Casimir bounds for a Heisenberg magnet in a field on a strip of three triangles

Site i has spin sᵢ and spin vector Sᵢ (ħ = 1). Enclose the lowest eigenvalue E₀ of
  (a) H = −S₁·S₂ + S₁·S₃ − S₂·S₃ − S₂·S₄ − S₃·S₄ − S₃·S₅ + 3S₄·S₅ − 3Σᵢ Sᵢᶻ, with spin 1 on sites 1, 3 and 5; 1/2 on sites 2 and 4
  (b) H = S₁·S₂ + S₁·S₃ + S₂·S₃ + S₂·S₄ + S₃·S₄ + S₃·S₅ + S₄·S₅ − 4Σᵢ Sᵢᶻ, with spin 3/2 on sites 1, 3 and 5; 2 on sites 2 and 4

Bounds are rounded outwards (lower ones down, upper ones up). Percentages come from the rounded numbers as printed.

(a) Giving each term its own lowest eigenvalue, E₀ ≥ −79/4. Larger blocks can do better, and the addition of angular momenta solves some of them.

If the spins of two groups of sites add up to p ≥ q, the scalar product of their spin vectors is at least −q(p + 1). Two groups of sites whose spins add up to p and q have, at total spin S, a scalar product of at least [S(S+1) − p(p+1) − q(q+1)]/2. When a block's field μ equals one of its allowed values of S, S(S+1)/2 − μS is least there. Allowing single bonds to take shares of the field, write H as the sum of the left sides in
  −S₁·S₂ ≥ −1/2
  (1/2)(−S₁·S₃) ≥ −1/2
  −S₂·S₃ ≥ −1/2
  −S₂·S₄ ≥ −1/4
  −S₃·S₄ ≥ −1/2
  −S₃·S₅ ≥ −1
  3(−S₂ᶻ) ≥ −3/2
  (3/2)[S₁·S₃ − 2(S₁ + S₃)ᶻ] ≥ (3/2)[(6 − 2·2)/2 − 4] = −9/2
  S₄·S₅ ≥ −(1/2)·2 = −1
  2[S₄·S₅ − (3/2)(S₄ + S₅)ᶻ] ≥ 2[(15/4 − 3/4 − 2)/2 − 9/4] = −7/2
The shared terms add up: −1/2 + 3/2 = 1 for S₁·S₃; −(3/2)·2 = −3 for S₁ᶻ, S₃ᶻ; 1 + 2 = 3 for S₄·S₅; −2·(3/2) = −3 for S₄ᶻ, S₅ᶻ. So E₀ ≥ −55/4 = −13.75. Allowing stars (a site with some of its neighbours) gains nothing. Allowing fully connected groups gains nothing. Allowing bipartite blocks (two groups with every bond between them) gains nothing.

For an upper bound, take the state with
  S₄ and S₅ coupled to spin 1/2 up, with scalar product −1 and ⟨S₄ᶻ⟩ = −1/6, ⟨S₅ᶻ⟩ = 2/3
  S₁ᶻ = S₃ᶻ = 1, S₂ᶻ = 1/2
The moments follow from a rule: if spins p and q are coupled to total spin S with Sᶻ = S, the first has the mean z component [S(S+1) + p(p+1) − q(q+1)]/(2S + 2). A bond between separate factors of the state gives ⟨Sᵢᶻ⟩⟨Sⱼᶻ⟩. This gives ⟨H⟩ = −1/2 + 1 − 1/2 − (1/2)·(−1/6) + 1/6 − 2/3 + 3·(−1) − 3·3 = −149/12 ≤ −12.4166.

Hence −13.75 ≤ E₀ ≤ −12.4166, a gap of 11% of the trial energy's depth below the spectrum's mean (at 0). Numerically (uncertified) E₀ ≈ −12.4576, so the lower bound has 97% of the slack.

(b) Term by term, E₀ ≥ −131/2.

Allowing single bonds to take shares of the field, write H as the sum of the left sides in
  (1/2)[S₁·S₂ − (3/2)(S₁ + S₂)ᶻ] ≥ (1/2)[(15/4 − 15/4 − 6)/2 − 9/4] = −21/8
  (1/2)[S₁·S₂ − (5/2)(S₁ + S₂)ᶻ] ≥ (1/2)[(35/4 − 15/4 − 6)/2 − 25/4] = −27/8
  S₁·S₃ − 2(S₁ + S₃)ᶻ ≥ (6 − 2·(15/4))/2 − 4 = −19/4
  S₂·S₃ ≥ −(3/2)·3 = −9/2
  S₂·S₄ − 2(S₂ + S₄)ᶻ ≥ (6 − 2·6)/2 − 4 = −7
  S₃·S₄ ≥ −9/2
  S₃·S₅ − 2(S₃ + S₅)ᶻ ≥ −19/4
  (1/2)[S₄·S₅ − (3/2)(S₄ + S₅)ᶻ] ≥ (1/2)[(15/4 − 6 − 15/4)/2 − 9/4] = −21/8
  (1/2)[S₄·S₅ − (5/2)(S₄ + S₅)ᶻ] ≥ (1/2)[(35/4 − 6 − 15/4)/2 − 25/4] = −27/8
Here 1/2 + 1/2 = 1 for S₁·S₂, S₄·S₅; −(1/2)·(3/2) − (1/2)·(5/2) − 1·2 = −4 for S₁ᶻ, S₂ᶻ; −1·2 − 1·2 = −4 for S₃ᶻ; −1·2 − (1/2)·(3/2) − (1/2)·(5/2) = −4 for S₄ᶻ, S₅ᶻ. So E₀ ≥ −75/2 = −37.5.

Allowing stars, write H as the sum of the left sides in
  (8/27)[S₁·S₂ − (5/2)(S₁ + S₂)ᶻ] ≥ (8/27)[(35/4 − 15/4 − 6)/2 − 25/4] = −2
  (19/27)[S₂·S₄ − 2(S₂ + S₄)ᶻ] ≥ (19/27)[(6 − 2·6)/2 − 4] = −133/27
  (8/27)[S₄·S₅ − (5/2)(S₄ + S₅)ᶻ] ≥ (8/27)[(35/4 − 6 − 15/4)/2 − 25/4] = −2
  (5/9)[S₂·(S₁ + S₃) − 2(S₁ + S₂ + S₃)ᶻ] ≥ (5/9)[(6 − 6 − 12)/2 − 4] = −50/9
  (4/27)[S₂·(S₁ + S₄) − (5/2)(S₁ + S₂ + S₄)ᶻ] ≥ (4/27)[(35/4 − 6 − 63/4)/2 − 25/4] = −17/9
  (32/45)[S₃·(S₁ + S₅) − (5/2)(S₁ + S₃ + S₅)ᶻ] ≥ (32/45)[(35/4 − 15/4 − 12)/2 − 25/4] = −104/15
  (7/45)S₃·(S₂ + S₄) ≥ −(7/45)·(3/2)·5 = −7/6
  (13/45)S₃·(S₁ + S₂ + S₄ + S₅) ≥ −(13/45)·(3/2)·8 = −52/15
  (4/27)[S₄·(S₂ + S₅) − (5/2)(S₂ + S₄ + S₅)ᶻ] ≥ −17/9
  (5/9)[S₄·(S₃ + S₅) − 2(S₃ + S₄ + S₅)ᶻ] ≥ −50/9
Here 8/27 + 5/9 + 4/27 = 1 for S₁·S₂; −(8/27)·(5/2) − (5/9)·2 − (4/27)·(5/2) − (32/45)·(5/2) = −4 for S₁ᶻ; −(8/27)·(5/2) − (19/27)·2 − (5/9)·2 − (4/27)·(5/2) − (4/27)·(5/2) = −4 for S₂ᶻ; 19/27 + 4/27 + 4/27 = 1 for S₂·S₄; −(19/27)·2 − (8/27)·(5/2) − (4/27)·(5/2) − (4/27)·(5/2) − (5/9)·2 = −4 for S₄ᶻ; 8/27 + 4/27 + 5/9 = 1 for S₄·S₅; −(8/27)·(5/2) − (32/45)·(5/2) − (4/27)·(5/2) − (5/9)·2 = −4 for S₅ᶻ; 5/9 + 7/45 + 13/45 = 1 for S₂·S₃; −(5/9)·2 − (32/45)·(5/2) − (5/9)·2 = −4 for S₃ᶻ; 32/45 + 13/45 = 1 for S₁·S₃, S₃·S₅; 7/45 + 13/45 + 5/9 = 1 for S₃·S₄. So E₀ ≥ −9553/270 ≥ −35.3815.

Over all pairs of a group with total spin S, Σ Sᵢ·Sⱼ = [S(S+1) − Σ sᵢ(sᵢ+1)]/2. Allowing fully connected groups, write H as the sum of the left sides in
  (1/2)(−S₁ᶻ) ≥ −3/4
  (1/2)(−S₅ᶻ) ≥ −3/4
  (1/3)[S₂·(S₁ + S₄) − (7/2)(S₁ + S₂ + S₄)ᶻ] ≥ (1/3)[(63/4 − 6 − 63/4)/2 − 49/4] = −61/12
  (1/6)[S₃·(S₁ + S₅) − (5/2)(S₁ + S₃ + S₅)ᶻ] ≥ (1/6)[(35/4 − 15/4 − 12)/2 − 25/4] = −13/8
  (1/6)[S₃·(S₁ + S₅) − (7/2)(S₁ + S₃ + S₅)ᶻ] ≥ (1/6)[(63/4 − 15/4 − 12)/2 − 49/4] = −49/24
  (1/3)[S₄·(S₂ + S₅) − (7/2)(S₂ + S₄ + S₅)ᶻ] ≥ −61/12
  (2/3)[S₁·S₂ + S₁·S₃ + S₂·S₃ − 2(S₁ + S₂ + S₃)ᶻ] ≥ (2/3)[(6 − 2·(15/4) − 6)/2 − 4] = −31/6
  (1/9)[S₂·S₃ + S₂·S₄ + S₃·S₄] ≥ (1/9)(3/4 − 2·6 − 15/4)/2 = −5/6
  (2/9)[S₂·S₃ + S₂·S₄ + S₃·S₄ − (3/2)(S₂ + S₃ + S₄)ᶻ] ≥ (2/9)[(15/4 − 2·6 − 15/4)/2 − 9/4] = −11/6
  (2/3)[S₃·S₄ + S₃·S₅ + S₄·S₅ − 2(S₃ + S₄ + S₅)ᶻ] ≥ −31/6
Here −1/2 − (1/3)·(7/2) − (1/6)·(5/2) − (1/6)·(7/2) − (2/3)·2 = −4 for S₁ᶻ; −1/2 − (1/6)·(5/2) − (1/6)·(7/2) − (1/3)·(7/2) − (2/3)·2 = −4 for S₅ᶻ; 1/3 + 2/3 = 1 for S₁·S₂, S₄·S₅; 1/3 + 1/3 + 1/9 + 2/9 = 1 for S₂·S₄; −(1/3)·(7/2) − (1/3)·(7/2) − (2/3)·2 − (2/9)·(3/2) = −4 for S₂ᶻ; −(1/3)·(7/2) − (1/3)·(7/2) − (2/9)·(3/2) − (2/3)·2 = −4 for S₄ᶻ; 1/6 + 1/6 + 2/3 = 1 for S₁·S₃, S₃·S₅; −(1/6)·(5/2) − (1/6)·(7/2) − (2/3)·2 − (2/9)·(3/2) − (2/3)·2 = −4 for S₃ᶻ; 2/3 + 1/9 + 2/9 = 1 for S₂·S₃; 1/9 + 2/9 + 2/3 = 1 for S₃·S₄. So E₀ ≥ −85/3 ≥ −28.3334. Allowing bipartite blocks gains nothing.

For an upper bound, take the state with
  S₁ + S₂ + S₄ + S₅ (spin 7) and S₃ coupled to spin 11/2 up, with scalar product −12 and ⟨S₁ᶻ⟩ = ⟨S₅ᶻ⟩ = 132/91, ⟨S₂ᶻ⟩ = ⟨S₄ᶻ⟩ = 176/91, ⟨S₃ᶻ⟩ = −33/26
In a group of sites at its largest spin p, Sᵢ acts as sᵢ/p times the group's spin, and an inner bond gives sᵢsⱼ. This gives ⟨H⟩ = 3 − 18/7 − 24/7 + 4 − 24/7 − 18/7 + 3 − 4·(11/2) = −24.

Hence −28.3334 ≤ E₀ ≤ −24, a gap of 18% of the trial energy's depth below the spectrum's mean (at 0). Numerically E₀ ≈ −24.7122, so the lower bound has 84% of the slack.